Extending a lower bound as orbitals are added: 5 electrons in 6 orbitals of the radical cation of acrylonitrile

C₃H₃N⁺, the radical cation of acrylonitrile (SMILES C=CC#N, with its heavy atoms numbered from the left). Bond lengths in Å: C1–C2 1.32; C3–N 1.14. We keep 5 electrons in 6 localized ROHF/6-31G orbitals of the doublet, and freeze the other 22. Filled in the mean field: 1 = π(C3–N), 2 = π′(C3–N). Half filled: 3 = π(C1–C2). Empty: 4 = π*(C3–N), 5 = π*′(C3–N), 6 = π*(C1–C2).

Let a_p and b_p remove an up and a down electron from orbital p, and E_pq = a_p†a_q + b_p†b_q. Then H = Σ h_pq E_pq + ½ Σ (pq|rs) (E_pq E_rs − δ_qr E_ps) is defined by these rounded integrals, with h_pq = h_qp and (pq|rs) = (qp|rs) = (rs|pq). Any others are set to zero. That can drop small repulsion integrals, apart from their mean field, which we add to h. With that and the rounding, this H is only a model of the active space. Energies are in millihartree.
h11 = −2340, h22 = −2382, h33 = −1683, h44 = −1996, h55 = −1999, h66 = −1366, h13 = 162, h14 = −5, h16 = −64, h25 = 12, h34 = −119, h35 = 1, h36 = 188, h45 = −1, h46 = 52, h56 = −1
(11|11) = 465, (11|22) = 450, (11|33) = 271, (11|44) = 494, (11|55) = 464, (11|66) = 264, (22|22) = 531, (22|33) = 239, (22|44) = 498, (22|55) = 536, (22|66) = 221, (33|33) = 409, (33|44) = 256, (33|55) = 253, (33|66) = 438, (44|44) = 567, (44|55) = 519, (44|66) = 236, (55|55) = 565, (55|66) = 240, (66|66) = 496
(12|12) = 18, (13|13) = 51, (14|14) = 137, (15|15) = 14, (16|16) = 26, (24|24) = 16, (25|25) = 163, (34|34) = 32, (36|36) = 129, (45|45) = 22, (46|46) = 9
(11|13) = −61, (11|14) = 17, (11|16) = 23, (11|34) = 27, (11|36) = −60, (11|46) = 18, (22|13) = −78, (22|14) = −21, (22|16) = 33, (22|25) = −38, (22|34) = 45, (22|36) = −48, (22|46) = 10, (33|13) = 53, (33|14) = 15, (33|16) = −25, (33|25) = 26, (33|34) = −34, (33|36) = 16, (44|13) = −88, (44|14) = −30, (44|16) = 36, (44|25) = −40, (44|34) = 55, (44|36) = −54, (44|46) = 11, (55|13) = −73, (55|16) = 30, (55|25) = −19, (55|34) = 41, (55|36) = −54, (55|46) = 14, (66|13) = 74, (66|14) = 34, (66|16) = −40, (66|25) = 46, (66|34) = −49
(12|45) = 18, (13|14) = 26, (13|16) = −28, (13|25) = 31, (13|34) = −30, (14|25) = 119, (14|34) = −51, (14|36) = −11, (14|46) = 24, (15|24) = 15, (16|25) = −9, (16|34) = 11, (16|36) = 32, (25|34) = −48, (25|36) = −10, (25|46) = 21, (36|46) = −24

We have numbered the empty orbitals roughly in order of falling occupation, from a preliminary diagonalization of the whole active space. We begin with orbitals 1 to 4, dropping every term of H that has another, and then bring back the others one at a time. H, E₀, the operators and the sums over orbitals always refer to the orbitals kept so far.

E₀ is the lowest energy of this finite-basis H for 5 electrons with total spin 1/2. ⟨H⟩ is linear in the moments γ_pq = ⟨E_pq⟩ and Γ(pq|rs) = ⟨E_pq E_rs⟩ − δ_qr γ_ps, the spin-free one- and two-electron reduced density matrices (RDMs). As H is real, we can take the state to be real, with γ_pq = γ_qp and Γ(pq|rs) = Γ(rs|pq) = Γ(qp|sr). Minimizing ⟨H⟩ over all values of the moments that meet a chosen set of necessary conditions is a semidefinite program, and gives a lower bound (the variational 2-RDM method, or bootstrap).

Our operators are the excitations E_pq, the triplet excitations M_pq = √6 b_p†a_q, the singlet pairs S_pq = b_q a_p + b_p a_q, the triplet pairs T_pq = √6 a_q a_p, the hole pairs S† and T†, and c_p = √2 a_p and c†. The square roots only clear fractions. Averaging a state over all directions of its spin leaves γ and Γ unchanged, so we always do so, for trial states too. Then γ and Γ determine the averages of our operators' products. Normal ordering gives
⟨E_pq†E_rs⟩ = δ_pr γ_qs + Γ(qp|rs)
⟨M_pq†M_rs⟩ = 3δ_pr γ_qs − Γ(qp|rs) − 2Γ(qs|rp)
⟨S_pq†S_rs⟩ = Γ(pr|qs) + Γ(ps|qr)
⟨T_pq†T_rs⟩ = Γ(pr|qs) − Γ(ps|qr)
For holes, add 2δ_pq w_rs + 2δ_rs w_pq − δ_ps w_rq − δ_rq w_ps to each Γ(pq|rs), where w = δ − γ.

The N-representability conditions that we impose are:
- Sum rules, two for the number of electrons and one for the total spin: Σ γ_pp = 5, Σ_r Γ(pq|rr) = 4γ_pq and Σ Γ(pq|qp) = −4.
- Box bounds: 0 ≤ γ_pp ≤ 2, 0 ≤ Γ(pp|qq) ≤ 4, and any other γ is within ±1 and Γ within ±2.
- ⟨A†A⟩ ≥ 0 for each single operator A above.
- The square O†O has ⟨O†O⟩ ≥ 0 for every real combination O of the operators in a chosen basis, so that their moment matrix ⟨A†B⟩ is positive semidefinite. It has a block for each type of operator, and the constant 1 counts as type E. Complete blocks give the P (S, T), Q (S†, T†) and G (E, M) conditions.

This H is small enough to diagonalize, so we do that first. To make a trial state, we take the main kets of the exact lowest state, and optimize and round their amplitudes. This trial state, which we don't normalize, gives an upper bound. In its kets, pq creates the singlet pair a_p†b_q† + a_q†b_p†, pp creates a_p†b_p†, and a lone p creates a_p†.
ψ = 100|11 22 3⟩ − 15|22 44 3⟩ + 8|13 22 4⟩ − 6|22 44 1⟩ + 4|22 33 4⟩ + 3|11 22 4⟩ + 3|14 22 3⟩
Its energy is U ≈ −7425.755, and its correlation energy, counted from its first ket, is 28. The orbitals hold 1.94, 2.00, 1.00 and 0.06 electrons. By the gap we mean U minus the lower bound, and by a gain or loss a rise or fall of the lower bound. We also solve with complete blocks beforehand, and use that bound and E₀ to judge our progress and decide when to stop.

We start with these operators in the basis:
Complete blocks: S, T
The bound is then −8003.

At each step we look for single operators or small groups that would rule out the current minimizer, and shortlist them, mainly by cheap estimates that use ψ. We try each candidate by solving again, and keep the one that raises the bound most per operator. Those that we show or work through are picked afterwards: the winner, and a sample that favours large gains and violations. Choices are made before rounding, and ties or very near ties are broken arbitrarily. Gains, losses and computed bounds follow from the rounded gaps, so a very small gain or loss shows as zero. Moments, matrix entries, weights and other diagnostics are each rounded from unrounded values, so they can disagree in the last digits, or show as zero when small. Numbers are computed in floating point unless they are called proved. Proved bounds are rounded outwards, and the windows between them come from the printed numbers, as do percentages. By the minimizer we mean the optimal moments, taken near their analytic centre if they aren't unique.

The dual solution is a certificate: it writes ⟨H⟩ as the bound plus nonnegative terms, such as weighted squares. A term's slack is its value in ψ, so the slacks add up to the gap and show where the bound, or ψ, falls short. In a tight certificate, an operator's square can therefore have a large weight only if the operator nearly annihilates ψ. A certificate's split into squares isn't unique, so squares that we quote in different places can come from different splits. If a square averages to −v at the minimizer, forcing it up to zero should raise the bound by about kv²/2, where k is its stiffness. A new operator often gains more than that, since it allows other squares too. One extra solve gives the stiffness of every square: 1/k = gᵀ(∇²Φ)⁻¹g, where g is the gradient of that average with respect to the independent moments, and Φ = −μ Σ log det is the interior-point solver's barrier, summed over the blocks and scalar inequalities, at the central path's point with μ = gap/200. These estimates can be a poor guide, so we leave them out at steps where box bounds account for much of the gap.

Step 1. The gap is 577. We try 22 candidates, and show 8.
Slack in each block or other part of the certificate, leaving out any that rounds to zero: single operators 23, S 332, T 222.
The off-diagonal moments that lower the minimizer's energy most, relative to ψ, are Γ(13|22) = 1.16 (0.03 in ψ; coefficient −156 in ⟨H⟩, counting every term with this moment), Γ(11|13) = 1.38 (0.00 in ψ; coefficient −122 in ⟨H⟩), Γ(13|44) = 0.91 (0.03 in ψ; coefficient −176 in ⟨H⟩) and Γ(13|33) = −1.33 (0.01 in ψ; coefficient 106 in ⟨H⟩).
add | lowest eigenvector of the enlarged matrix | eigenvalue −v | eigenvector's square in ψ | k | kv²/2 | gain
E11, E13, E33 | 0.7 E13 − 0.5 E11 + 0.5 E33 | −2.3 | 0.30 | 130 | 344 | 169
E13, E14, E33 | 0.7 E14 + 0.6 E13 + 0.3 E33 | −2.3 | 0.17 | 97 | 257 | 149
M13, M31 | 0.7 M13 − 0.7 M31 | −5.6 | 1.5 | 14 | 220 | 100
M31, M33 | 0.7 M31 − 0.7 M33 | −5.3 | 2.9 | 24 | 337 | 156
S11†, S13†, S33† | 0.8 S33† + 0.5 S11† + 0.4 S13† | −4.6 | 0.01 | 94 | 995 | 404
S11†, S33† | 0.7 S11† + 0.7 S33† | −3.8 | 0.06 | 46 | 332 | 111
S13†, S33† | 0.7 S13† + 0.7 S33† | −3.7 | <0.01 | 180 | 1232 | 292
T13†, T14†, T34† | 0.7 T13† − 0.6 T14† − 0.4 T34† | −1.8 | 0.57 | 210 | 340 | 148
We keep S13† and S33†.

Step 2. The gap is 285.1. We try 22 candidates, and show 9.
Slack by part: single operators 12, S 161, S† 2, T 110.
Terms with most slack, taking at most one from each block: the square of S11 + 0.65 S44 + 0.39 S33 + 0.33 S14 + … with weight 35 has 114; the square of T24 + 0.74 T12 + 0.6 T23 with weight 15 has 69.
(a) The minimizer has Γ(11|13) = −1.04 (0.00 in ψ; coefficient −122 in ⟨H⟩) and γ13 = 0.48 (0.02 in ψ; coefficient 324 in ⟨H⟩). For A = S11† and B = S13†,
⟨A†A⟩ = 4 − 4γ11 + 2Γ(11|11) = 0
⟨A†B⟩ = −2γ13 + 2Γ(11|13) = −3.04, ⟨B†B⟩ = 2 − γ11 − γ33 + Γ(11|33) + Γ(13|31) = 0
So O = A + B has ⟨O†O⟩ = −6.1, against 0.08 in ψ.
Adding S11† would give the enlarged matrix the lowest eigenvalue −3.7, whose eigenvector's square has stiffness 35, which suggests a gain of 240. It gains 112.0.
(b) The minimizer has Γ(11|13) = −1.04 (0.00 in ψ; coefficient −122 in ⟨H⟩), γ13 = 0.48 (0.02 in ψ; coefficient 324 in ⟨H⟩), γ11 = 2, γ33 = 1.30, Γ(11|11) = 2, Γ(11|33) = 2.59 and Γ(13|31) = −1.30. For O = M11 − M13,
⟨O†O⟩ = [3γ11 − 3Γ(11|11)] + [3γ33 − 2Γ(11|33) − Γ(13|31)] − 2[3γ13 − 3Γ(11|13)] = 0.00 + 0.02 − 9.12 = −9.10, against 0.03 in ψ.
Adding M11 and M13 would give eigenvalue −4.6 and stiffness 12, so we expect 127. They gain 55.9.
Gains from other candidates: E13 and E31 → 42.3; E14 and E31 → 49.6; M11, M13 and M14 → 87.9; M14 and M31 → 49.9; S14† → 58.4; S44† → 62.7; T13†, T14† and T34† → 81.6.
We keep S11†, which puts a singlet pair into π(C3–N). The new certificate has S11† in the square of S33† + 0.76 S13† + 0.4 S11†, with weight 45.

In tables, O combines the new operators, and perhaps some already in the basis, so that its square has a negative average at the minimizer.

Steps 3 to 10, showing only what we keep:
step | gap | add | O | ⟨O†O⟩ | in ψ | gain
3 | 173.1 | S14† | S11† + S14† | −2.2 | 0.08 | 50.2
4 | 122.9 | S22† | S11† + S22† | −6.6 | 0.09 | 21.4
5 | 101.5 | E14, E22, E33, E41 | E14 + 0.9 E33 − 0.6 E22 + 0.6 E41 | −3.1 | 0.50 | 50.0
6 | 51.5 | E13 | E13 + E14 | −0.70 | 0.12 | 23.1
7 | 28.36 | E43 | E13 − 0.4 E43 − 0.2 E22 | −0.23 | 0.24 | 9.89
8 | 18.47 | E34 | E14 − 0.6 E34 + 0.2 E41 | −0.055 | 0.027 | 5.23
9 | 13.24 | E31 | E14 − 0.7 E34 + 0.3 E31 + 0.2 E41 | −0.081 | 0.045 | 4.88
10 | 8.36 | S44† | S11† + 0.2 S44† | −0.089 | 0.016 | 2.60

With 14 operators added, the gap is 5.76. We stop here to keep the program small. We try removing each operator in turn, and drop 9 that add little. We keep these, with a gap of 5.84:
Block E: E13, E14, E22, E31, E33, E34, E41, E43
Block S: all but S12, S23 and S24
Block S†: all but S12†, S23†, S24† and S34†

The sum-of-squares certificate for the conditions that we chose, rounded to rational numbers and verified in exact arithmetic, proves E₀ ≥ −7431.60.

With the trial state, we have proved −7431.60 ≤ E₀ ≤ −7425.75, a window of 5.85, or 21% of ψ's correlation energy. Our earlier diagonalization gave E₀ ≈ −7426.00, so the lower bound is off by 5.60 and the upper by 0.25.

Now bring back orbital 5, π*′(C3–N). That can lower E₀, so the last lower bound need not hold.

As before, we first diagonalize H, solve with complete blocks, and make a trial state:
ψ = 200|11 22 3⟩ − 28|11 55 3⟩ − 23|22 44 3⟩ + 12|13 22 4⟩ − 11|14 25 3⟩ − 9|22 44 1⟩ + 7|44 55 3⟩ + 6|11 25 4⟩ + 5|11 22 4⟩ + 5|12 45 3⟩ + 5|22 33 4⟩ + 5|25 33 1⟩ + 4|11 25 3⟩ − 4|11 44 3⟩ + 3|44 55 1⟩ − 2|13 55 4⟩
Its energy is U ≈ −7479.143, and its correlation energy, counted from its first ket, is 81. The orbitals hold 1.94, 1.94, 1.00, 0.06 and 0.06 electrons.

With the basis that we have, the bound is −10173.

No operator in the basis acts on the new orbital yet. So for as long as box bounds account for over 30% of the gap, we try whole classes of operators that do, and keep the class that gains most per operator if it closes at least a fifth of the gap. The gap is 2694.
Off the diagonal, the energy is lowered most by Γ(14|52) = −2 (0.07 in ψ; coefficient 238 in ⟨H⟩), Γ(14|25) = −2 (−0.26 in ψ; coefficient 238 in ⟨H⟩), Γ(25|25) = −2 (−0.27 in ψ; coefficient 163 in ⟨H⟩) and Γ(25|43) = 2 (−0.02 in ψ; coefficient −96 in ⟨H⟩).
add | gain
E15, E25, E35, E45 | 1790
E15, E25, E35, E45, E51, E52, E53, E54, E55 | 2231
E51, E52, E53, E54 | 1323
M15, M25, M35, M45 | 0
M15, M25, M35, M45, M51, M52, M53, M54, M55 | 415
M51, M52, M53, M54 | 0
S15, S25, S35, S45, S55 | 657
S15†, S25†, S35†, S45†, S55† | 545
T15, T25, T35, T45 | 0
T15†, T25†, T35†, T45† | 0
We keep E15, E25, E35 and E45.

The gap is 904.
Off the diagonal, the energy is lowered most by Γ(25|25) = −2 (−0.27 in ψ; coefficient 163 in ⟨H⟩), Γ(25|44) = 2 (0.01 in ψ; coefficient −80 in ⟨H⟩) and Γ(14|25) = −0.71 (−0.26 in ψ; coefficient 238 in ⟨H⟩).
add | gain
E51, E52, E53, E54 | 385
E51, E52, E53, E54, E55 | 441
M15, M25, M35, M45 | 2
M15, M25, M35, M45, M51, M52, M53, M54, M55 | 362
M51, M52, M53, M54 | 0
S15, S25, S35, S45, S55 | 478
S15†, S25†, S35†, S45†, S55† | 447
T15, T25, T35, T45 | 2
T15†, T25†, T35†, T45† | 0
We keep E51, E52, E53 and E54.

We try the classes once more, but the one that gains most per operator would close less than a fifth of the gap, so we leave it out.

Steps 1 and 2, showing only what we keep:
step | gap | add | O | ⟨O†O⟩ | in ψ | gain
1 | 519 | S25† | S14† + S25† | −7.6 | 0.07 | 151
2 | 368 | E11 | E25 + 0.8 E11 − 0.6 E22 | −3.1 | 0.32 | 94

Step 3. The gap is 274.3. We try 30 candidates, and show 15.
Terms with most slack: 42(2 − Γ(25|44)) has 84; 36(2 + Γ(12|54)) has 70; 30(2 + Γ(15|24)) has 62.
(a) The minimizer has Γ(45|55) = 1.59 (0.00 in ψ; coefficient 0 in ⟨H⟩), γ45 = 0.80 (0.00 in ψ; coefficient −2 in ⟨H⟩), γ44 = 0.07, γ55 = 0.11, Γ(45|54) = −0.03 and Γ(55|55) = 0. For O = E54 − E55,
⟨O†O⟩ = [γ44 + Γ(45|54)] + [γ55 + Γ(55|55)] − 2[γ45 + Γ(45|55)] = 0.04 + 0.11 − 4.78 = −4.63, against 0.16 in ψ.
Adding E55 gains 66.4.
(b) The minimizer has Γ(12|54) = −2 (−0.05 in ψ; coefficient 36 in ⟨H⟩). For A = T15† and B = T24†,
⟨A†A⟩ = 6 − 3γ11 − 3γ55 + Γ(11|55) − Γ(15|51) = 0.16
⟨A†B⟩ = Γ(12|54) − Γ(14|52) = −2.16, ⟨B†B⟩ = 6 − 3γ22 − 3γ44 + Γ(22|44) − Γ(24|42) = 0.18
So O = A + B has ⟨O†O⟩ = −4.0, against 0.06 in ψ.
Adding T15† and T24† would constrain Γ(12|54), whose box-bound term has slack 70. They gain 69.4.
(c) The minimizer has Γ(44|45) = 1.59 (0.00 in ψ; coefficient 0 in ⟨H⟩) and Γ(44|44) = 0.07. For O = E44 − E45,
⟨O†O⟩ = [γ44 + Γ(44|44)] + [γ55 + Γ(45|54)] − 2[γ45 + Γ(44|45)] = 0.14 + 0.08 − 4.78 = −4.56, against 0.15 in ψ.
Adding E44 would constrain Γ(25|44), whose box-bound term has slack 84. It gains 86.8.
Gains from other candidates: E12 → 83.1; E21 → 83.0; E24 → 59.5; E42 → 47.2; M14 and M25 → 68.9; M14, M25 and M55 → 131.7; S24 → 0.0; S55 → 9.5; S15† → 1.2; S45† → 0.1; S55† → 85.5; T15 and T24 → 71.0.
We keep E44, which counts the electrons in π*(C3–N).

Step 4. The gap is 187.5. We try 29 candidates.
Off the diagonal, the energy is lowered most by Γ(12|45) = −2 (0.00 in ψ; coefficient 36 in ⟨H⟩), Γ(12|54) = −2 (−0.05 in ψ; coefficient 36 in ⟨H⟩), Γ(15|24) = −2 (0.06 in ψ; coefficient 30 in ⟨H⟩) and Γ(25|25) = −0.54 (−0.27 in ψ; coefficient 163 in ⟨H⟩).
As a check, we then solve for each operator not yet in block E, with these gains: the constant → 5.1; E12 → 83.0; E21 → 82.7; E23 → 0.0; E24 → 61.2; E32 → 0.0; E42 → 47.3; E55 → 5.1.
And for each not yet in block S: S12 → 0.0; S15 → 0.1; S23 → 0.0; S24 → 0.0; S25 → 0.4; S35 → 0.2; S45 → 0.2; S55 → 10.4.
And for each not yet in block S†: S12† → 0.0; S15† → 0.2; S23† → 0.0; S24† → 0.0; S34† → 1.6; S35† → 0.1; S45† → 0.0; S55† → 9.3.
The best of these is also the best of our candidates. We keep E12, which moves an electron from π′(C3–N) to π(C3–N). Since E12 puts an electron into the nearly full π(C3–N), it nearly annihilates ψ, and its square averages to only 0.056 there. The new certificate has E12 in the square of E12 + 0.59 E45 + 0.1 E54 + …, with weight 30, and its cross terms with E12 supply all of the coefficient 36 of Γ(12|54) in ⟨H⟩.

Step 5. The gap is 104.5. We try 30 candidates, and show 10.
(a) The minimizer has Γ(15|24) = −2 (0.06 in ψ; coefficient 30 in ⟨H⟩), Γ(11|22) = 3.65, Γ(12|21) = −1.86, Γ(14|25) = −0.39, Γ(44|55) = 0 and Γ(45|54) = 0. For O = T45 − 0.3 T12,
⟨O†O⟩ = [Γ(44|55) − Γ(45|54)] + 0.09[Γ(11|22) − Γ(12|21)] − 0.6[Γ(14|25) − Γ(15|24)] = 0.00 + 0.50 − 0.97 = −0.47, against 0.73 in ψ.
Adding T12 and T45 would constrain Γ(15|24), whose box-bound term has slack 62. They gain 17.6.
(b) The minimizer has Γ(11|12) = −0.07 (0.00 in ψ; coefficient 0 in ⟨H⟩) and γ12 = 0.07 (0.00 in ψ; coefficient 0 in ⟨H⟩). For A = S12† and B = S11†,
⟨A†A⟩ = 2 − γ11 − γ22 + Γ(11|22) + Γ(12|21) = 0
⟨A†B⟩ = −2γ12 + 2Γ(11|12) = −0.28, ⟨B†B⟩ = 4 − 4γ11 + 2Γ(11|11) = 0.13
So O = A + 0.8B has ⟨O†O⟩ = −0.36, against 0.060 in ψ.
Adding S12† gains 0.1.
(c) The minimizer has γ11 = 1.91, γ44 = 0.07, Γ(15|51) = −0.09 and Γ(24|42) = −0.07. For O = E24 + 0.6 E51,
⟨O†O⟩ = [γ44 + Γ(24|42)] + 0.36[γ11 + Γ(15|51)] + 1.2Γ(15|24) = 0.00 + 0.66 − 2.40 = −1.74, against 0.75 in ψ.
Adding E24 would constrain Γ(15|24), whose box-bound term has slack 62. It gains 57.7.
Gains from other candidates: E42 → 54.2; E55 → 5.6; M25 and M41 → 54.6; S12 and S45 → 61.9; S15† → 0.3; S23† → 0.0; S24† → 0.0.
We keep E24, which moves an electron from π*(C3–N) to π′(C3–N). Since E24 takes an electron from the nearly empty π*(C3–N), it nearly annihilates ψ, and its square averages to only 0.0062 there. The new certificate has E24 in the square of E24 + 0.27 E15 + 0.24 E51 + 0.06 E12 + …, with weight 63, and its cross terms with E24 supply all of the coefficient 30 of Γ(15|24) in ⟨H⟩.

Steps 6 to 10, showing only what we keep:
step | gap | add | O | ⟨O†O⟩ | in ψ | gain
6 | 46.8 | S55 | S55 + 0.3 S22 | −0.30 | 0.10 | 8.9
7 | 37.9 | 1 | E24 + 0.4 E11 + 0.2 E51 − 0.8 | −0.15 | 0.12 | 4.5
8 | 33.4 | S12, S45 | S45 + 0.4 S12 | −0.33 | 0.17 | 9.6
9 | 23.78 | S55† | S22† + 0.2 S55† | −0.11 | 0.016 | 2.92
10 | 20.86 | M14, M25, M41, M52 | M14 + M25 − 0.2 M41 − 0.2 M52 | −0.57 | 0.047 | 4.51

With 22 operators added, the gap is 16.35. We stop here to keep the program small. We try removing each operator in turn, and drop E24, E53 and S14, which add little. The gap is then 16.60.

The sum-of-squares certificate for the conditions that we chose, rounded to rational numbers and verified in exact arithmetic, proves E₀ ≥ −7495.74.

With the trial state, we have proved −7495.74 ≤ E₀ ≤ −7479.14, a window of 16.60, or 20% of ψ's correlation energy. Our earlier diagonalization gave E₀ ≈ −7480.03, so the lower bound is off by 15.71 and the upper by 0.89.

Now bring back orbital 6, π*(C1–C2).

As before, we first diagonalize H, solve with complete blocks, and make a trial state:
ψ = 100|11 22 3⟩ − 14|11 55 3⟩ − 12|22 44 3⟩ + 6|13 22 4⟩ − 6|14 25 3⟩ − 5|22 44 1⟩ + 4|44 55 3⟩ + 3|11 25 4⟩ + 3|12 45 3⟩ + 3|22 33 4⟩ − 3|22 33 6⟩ + 3|22 66 1⟩ + 3|25 33 1⟩ + 2|11 22 4⟩ + 2|11 25 3⟩ − 2|11 44 3⟩ − 2|22 66 3⟩ + 2|44 55 1⟩ − |13 55 4⟩ − |16 22 4⟩ + |16 25 3⟩ + |22 46 3⟩ − |33 55 4⟩
Its energy is U ≈ −7482.502, and its correlation energy, counted from its first ket, is 85. The orbitals hold 1.93, 1.93, 1.00, 0.07, 0.07 and 0.00 electrons.

With the basis that we have, the bound is −11846.

The gap is 4363.
Terms with most slack: 278(2 + Γ(13|66)) has 556; 144(2 − Γ(34|66)) has 288.
Off the diagonal, the energy is lowered most by Γ(13|66) = −2 (0.00 in ψ; coefficient 148 in ⟨H⟩), Γ(13|55) = 2 (0.00 in ψ; coefficient −146 in ⟨H⟩), Γ(36|36) = −2 (0.00 in ψ; coefficient 129 in ⟨H⟩) and Γ(11|36) = 2 (0.00 in ψ; coefficient −120 in ⟨H⟩).
add | gain
E16, E26, E36, E46, E56 | 1823
E16, E26, E36, E46, E56, E61, E62, E63, E64, E65, E66 | 4283
E61, E62, E63, E64, E65 | 1637
M16, M26, M36, M46, M56 | 863
M16, M26, M36, M46, M56, M61, M62, M63, M64, M65, M66 | 2044
M61, M62, M63, M64, M65 | 528
S16, S26, S36, S46, S56, S66 | 2034
S16†, S26†, S36†, S46†, S56†, S66† | 1685
T16, T26, T36, T46, T56 | 0
T16†, T26†, T36†, T46†, T56† | 0
We keep E16, E26, E36, E46, E56, E61, E62, E63, E64, E65 and E66.

Steps 1 to 3, showing only what we keep:
step | gap | add | O | ⟨O†O⟩ | in ψ | gain
1 | 79.8 | S66 | S66 + 0.9 S33 | −1.1 | 0.02 | 18.2
2 | 61.6 | S36 | S36 − 0.6 S44 − 0.3 S11 | −0.27 | 0.18 | 10.7
3 | 50.9 | T14, T16 | T14 + 0.9 T16 | −0.57 | 0.035 | 9.9

Step 4. The gap is 41.0. We try 29 candidates, and show 11.
Slack by part: single operators 4.4, E 26.7, M 1.5, S 3.8, S† 2.6, T 2.0.
(a) The minimizer has Γ(13|66) = −0.09 (0.00 in ψ; coefficient 148 in ⟨H⟩), Γ(11|66) = 0.04, Γ(16|61) = 0.00, Γ(16|63) = −0.02, Γ(33|66) = 0.01 and Γ(36|63) = 0.01. For O = S36 + 0.9 S16,
⟨O†O⟩ = [Γ(33|66) + Γ(36|63)] + 0.81[Γ(11|66) + Γ(16|61)] + 1.8[Γ(13|66) + Γ(16|63)] = 0.020 + 0.032 − 0.198 = −0.146, against 0.002 in ψ.
Adding S16 would give eigenvalue −0.11 and stiffness 310, so we expect 1.9. It gains 5.1.
(b) The minimizer has Γ(14|61) = 0.022 (−0.004 in ψ; coefficient 0 in ⟨H⟩) and Γ(46|64) = 0.018 (0.000 in ψ; coefficient 9 in ⟨H⟩). For A = T46, B = T14 and C = T16,
⟨A†A⟩ = Γ(44|66) − Γ(46|64) = 0
⟨A†B⟩ = Γ(14|46) − Γ(16|44) = 0.011, ⟨B†B⟩ = Γ(11|44) − Γ(14|41) = 0.01
⟨A†C⟩ = Γ(14|66) − Γ(16|64) = 0.025, ⟨B†C⟩ = Γ(11|46) − Γ(14|61) = −0.023, ⟨C†C⟩ = Γ(11|66) − Γ(16|61) = 0.05
So O = A − 0.7B − 0.6C has ⟨O†O⟩ = −0.042, against 0.017 in ψ.
Adding T46 would give eigenvalue −0.023 and stiffness 500, so we expect 0.1. It gains 0.2.
(c) The minimizer has Γ(13|44) = 0.08 (0.02 in ψ; coefficient −176 in ⟨H⟩), Γ(34|43) = 0.05 (−0.03 in ψ; coefficient 32 in ⟨H⟩), Γ(14|43) = −0.038 (−0.018 in ψ; coefficient −102 in ⟨H⟩), Γ(11|44) = 0.03, Γ(14|41) = 0.02 and Γ(33|44) = 0.05. For O = T34 − 0.9 T14,
⟨O†O⟩ = [Γ(33|44) − Γ(34|43)] + 0.81[Γ(11|44) − Γ(14|41)] − 1.8[Γ(13|44) − Γ(14|43)] = 0.00 + 0.01 − 0.21 = −0.20, against 0.047 in ψ.
Adding T34 would give eigenvalue −0.11 and stiffness 220, so we expect 1.3. It gains 1.9.
Gains from other candidates: M16 → 1.8; M33 → 0.9; S14 → 0.8; S25 → 0.1; S56 → 0.0; S12† and S45† → 2.3; S34† → 1.9; S66† → 0.7.
We keep S16, which takes a singlet pair from π(C3–N) and π*(C1–C2). The new certificate has S16 in the square of S36 + 0.36 S16 − 0.19 S66 + 0.14 S44 + …, with weight 116, and its cross terms with S16 supply 83 of the coefficient 148 of Γ(13|66) in ⟨H⟩.

Step 5. The gap is 35.9. We try 29 candidates, and show 6.
Terms with most slack: the square of E66 + 0.77 E33 − 0.64 E34 − 1.26 + … with weight 116 has 9; the square of S66 − 0.82 S36 − 0.4 S16 + 0.27 S33 + … with weight 44 has 1.9.
add | eigenvector | −v | in ψ | k | kv²/2 | gain
M13, M22 | 0.6 M22 + 0.6 M13 − 0.5 M14 + 0.1 M25 + … | −0.29 | 0.076 | 0.026 | <0.1 | 0.7
M63 | M14 − 0.1 M25 − 0.1 M41 − 0.07 M63 + … | −0.016 | 0.051 | 190 | <0.1 | 0.2
M66 | 0.7 M66 + 0.7 M14 − 0.09 M25 − 0.07 M41 + … | −0.069 | 0.022 | 170 | 0.4 | 0.8
S14 | 0.6 S14 + 0.6 S66 − 0.4 S36 + 0.2 S33 + … | −0.056 | 0.031 | 210 | 0.3 | 0.9
T13 | T14 − 0.2 T13 + 0.2 T16 | −0.075 | 0.090 | 400 | 1.1 | 2.6
T34 | 0.7 T34 − 0.7 T14 − 0.04 T16 | −0.11 | 0.024 | 310 | 1.9 | 2.4
We keep T13, which takes a triplet pair from π(C3–N) and π(C1–C2).

Step 6. The gap is 33.3. We try 30 candidates, and show 8.
(a) The minimizer has Γ(16|46) = −0.04 (0.00 in ψ; coefficient 0 in ⟨H⟩) and Γ(36|36) = −0.07 (0.00 in ψ; coefficient 129 in ⟨H⟩). For A = S66, B = S14, C = S33 and D = S11,
⟨A†A⟩ = 2Γ(66|66) = 0.116
⟨A†B⟩ = 2Γ(16|46) = −0.077, ⟨B†B⟩ = Γ(11|44) + Γ(14|41) = 0.063
⟨A†C⟩ = 2Γ(36|36) = −0.142, ⟨B†C⟩ = 2Γ(13|43) = −0.01, ⟨C†C⟩ = 2Γ(33|33) = 0.30
⟨A†D⟩ = 2Γ(16|16) = −0.30, ⟨B†D⟩ = 2Γ(11|14) = −0.12, ⟨C†D⟩ = 2Γ(13|13) = −0.03, ⟨D†D⟩ = 2Γ(11|11) = 3.37
So O = A + 0.9B + 0.4C + 0.1D has ⟨O†O⟩ = −0.095, against 0.051 in ψ.
Adding S14 would give eigenvalue −0.073 and stiffness 210, so we expect 0.6. It gains 1.0.
(b) The minimizer has γ33 = 1.07 (1.00 in ψ) and γ34 = 0.14 (0.03 in ψ; coefficient −238 in ⟨H⟩). For A = S33†, B = S11† and C = S34†,
⟨A†A⟩ = 4 − 4γ33 + 2Γ(33|33) = 0.040
⟨A†B⟩ = 2Γ(13|13) = −0.028, ⟨B†B⟩ = 4 − 4γ11 + 2Γ(11|11) = 0.08
⟨A†C⟩ = −2γ34 + 2Γ(33|34) = −0.221, ⟨B†C⟩ = 2Γ(13|14) = −0.03, ⟨C†C⟩ = 2 − γ33 − γ44 + Γ(33|44) + Γ(34|43) = 0.94
So O = A + 0.3B + 0.2C has ⟨O†O⟩ = −0.024, against 0.045 in ψ.
Adding S34† would give eigenvalue −0.067 and stiffness 3.1, so we expect less than 0.1. It gains 0.6.
Gains from other candidates: E21 and E23 → 2.2; M13 and M22 → 0.9; M16 → 1.8; S66† → 1.2; T34, T36 and T46 → 5.8; T36 → 1.9.
We keep T34, T36 and T46. The new certificate has T34 in the square of T36 + 0.76 T34 − 0.46 T14 + 0.26 T16 + …, with weight 34, and its cross terms with T34 supply −13 of the coefficient −22 of Γ(14|63) in ⟨H⟩.

Step 7. The gap is 27.45. We try 30 candidates, and show 9.
add | eigenvector | −v | in ψ | k | kv²/2 | gain
M13, M22 | 0.6 M22 + 0.6 M13 − 0.4 M14 + 0.1 M25 + … | −0.28 | 0.076 | 0.019 | <0.01 | 0.72
M16 | 0.7 M14 + 0.6 M16 − 0.5 M25 − 0.06 M41 + … | −0.10 | 0.016 | 61 | 0.31 | 0.97
M66 | 0.9 M14 + 0.4 M66 − 0.1 M41 − 0.06 M52 + … | −0.0063 | 0.032 | 490 | 0.01 | 0.06
S26 | 0.7 S36 − 0.6 S26 − 0.2 S45 + 0.09 S33 + … | −0.032 | 0.0060 | 0.081 | <0.01 | 0.00
S46 | 0.7 S46 − 0.5 S36 − 0.3 S33 + 0.3 S44 + … | −0.11 | 0.014 | 64 | 0.39 | 3.54
S12†, S23†, S45† | 0.7 S12† − 0.6 S23† − 0.2 S33† + 0.1 S13† + … | −0.26 | 0.022 | 0.064 | <0.01 | 0.30
S34† | 0.7 S22† + 0.4 S13† − 0.4 S34† − 0.3 S33† + … | −0.15 | 0.094 | 2.8 | 0.03 | 0.60
S36† | 0.8 S11† + 0.4 S33† − 0.2 S36† − 0.2 S13† + … | −0.044 | 0.051 | 35 | 0.03 | 0.56
S66† | 0.8 S33† + 0.6 S11† + 0.3 S13† + 0.07 S66† + … | −0.019 | 0.026 | 2200 | 0.40 | 0.67
We keep S46, which takes a singlet pair from π*(C3–N) and π*(C1–C2). The new certificate has S46 in the square of S36 − 0.54 S46 + 0.4 S16 − 0.32 S66 + …, with weight 47, and its cross terms with S46 supply −51 of the coefficient −98 of Γ(34|66) in ⟨H⟩.

Step 8. The gap is 23.91. We try 29 candidates, and show 10.
Slack by part: single operators 2.2, E 13.4, M 1.0, S 2.4, S† 2.4, T 2.5.
add | eigenvector | −v | in ψ | k | kv²/2 | gain
E21, E23 | 0.7 E23 − 0.6 E21 + 0.3 E26 − 0.2 E54 + … | −0.21 | 0.032 | 0.065 | <0.01 | 0.61
M13 | 0.8 M14 − 0.4 M13 − 0.4 M25 − 0.07 M41 + … | −0.060 | 0.039 | 67 | 0.12 | 0.60
M33 | M14 + 0.2 M33 − 0.1 M41 − 0.06 M52 + … | −0.089 | 0.066 | 10 | 0.04 | 1.71
S14 | 0.7 S36 − 0.5 S14 + 0.3 S66 − 0.2 S34 + … | −0.033 | 0.026 | 230 | 0.13 | 0.62
S56 | 0.7 S56 + 0.4 S55 − 0.4 S45 − 0.1 S66 + … | −0.020 | 0.0074 | 28 | 0.01 | 0.03
S12† | 0.6 S12† − 0.6 S11† − 0.4 S33† + 0.2 S13† + … | −0.054 | 0.035 | 1.2 | <0.01 | 0.00
S12†, S23† | 0.7 S23† − 0.7 S12† + 0.2 S33† + 0.1 S11† + … | −0.20 | 0.038 | 0.054 | <0.01 | 0.00
S34† | 0.7 S22† + 0.5 S13† − 0.4 S34† − 0.2 S14† + … | −0.14 | 0.088 | 1.7 | 0.02 | 0.43
S66† | 0.7 S33† + 0.6 S11† + 0.3 S13† + 0.06 S66† + … | −0.015 | 0.021 | 2200 | 0.25 | 0.60
T15 | 0.9 T14 − 0.4 T15 + 0.1 T36 + 0.1 T16 + … | −0.042 | 0.063 | 24 | 0.02 | 0.05
We keep M33, which flips the spin in π(C1–C2).

With 22 operators added, the gap is 22.20. We stop here, and accept this gap against the 12.94 that complete blocks would leave. We try removing each operator in turn, and drop E26, E51, E56, E62, E65 and T46, which add little. The gap is then 23.15.

The sum-of-squares certificate for the conditions that we chose, rounded to rational numbers and verified in exact arithmetic, proves E₀ ≥ −7505.66. These are some of its main squares:
weight | operator | slack
260 | E25 + 0.42 E14 + 0.22 E41 + 0.21 E52 + … | 2.7
190 | E14 − 0.18 E34 + 0.15 E52 + 0.13 E41 + … | 1.3
111 | E33 + 0.71 E66 − 0.52 E34 − 1.45 + … | 3.2
32 | M25 − 0.16 M52 + 0.15 M14 − 0.1 M41 + … | 0.6
29 | M14 + 0.14 M33 − 0.11 M41 − 0.08 M52 | 1.5
To see why E25 and E41 go together, note that E25|14 25 3⟩ = 2 E41|11 22 3⟩ and E25|12 45 3⟩ = −E41|11 22 3⟩. In ψ, |14 25 3⟩, |12 45 3⟩ and |11 22 3⟩ have amplitudes −6, 3 and 100, so they cancel in E25 + 0.15 E41. Its square averages to 0.048 in ψ, against 0.091 for E25 alone.
Note that E14|14 25 3⟩ = 2 E52|11 22 3⟩ and E14|12 45 3⟩ = −E52|11 22 3⟩. In ψ, |14 25 3⟩, |12 45 3⟩ and |11 22 3⟩ have amplitudes −6, 3 and 100, so they cancel in E14 + 0.15 E52. Its square averages to 0.036 in ψ, against 0.079 for E14 alone.
Note that M25|11 55 3⟩ = −M52|11 22 3⟩. These kets have amplitudes −14 and 100 in ψ, so they cancel in M25 − 0.14 M52. Its square averages to 0.010 in ψ, against 0.13 for M25 alone.

With the trial state, we have proved −7505.66 ≤ E₀ ≤ −7482.50, a window of 23.16, or 27% of ψ's correlation energy. Our earlier diagonalization gave E₀ ≈ −7484.26, so the lower bound is off by 21.40 and the upper by 1.76.

Here is a summary, with the gaps that complete blocks would leave, alone and with the T1 and T2 conditions (⟨O†O + OO†⟩ ≥ 0 for every cubic O):
orbitals | operators kept | gap | with P, Q and G | with T1 and T2 too
4 | 21 | 5.84 | 1.394 | 0.258
5 | 40 | 16.60 | 8.25 | 2.458
6 | 56 | 23.15 | 12.94 | 4.06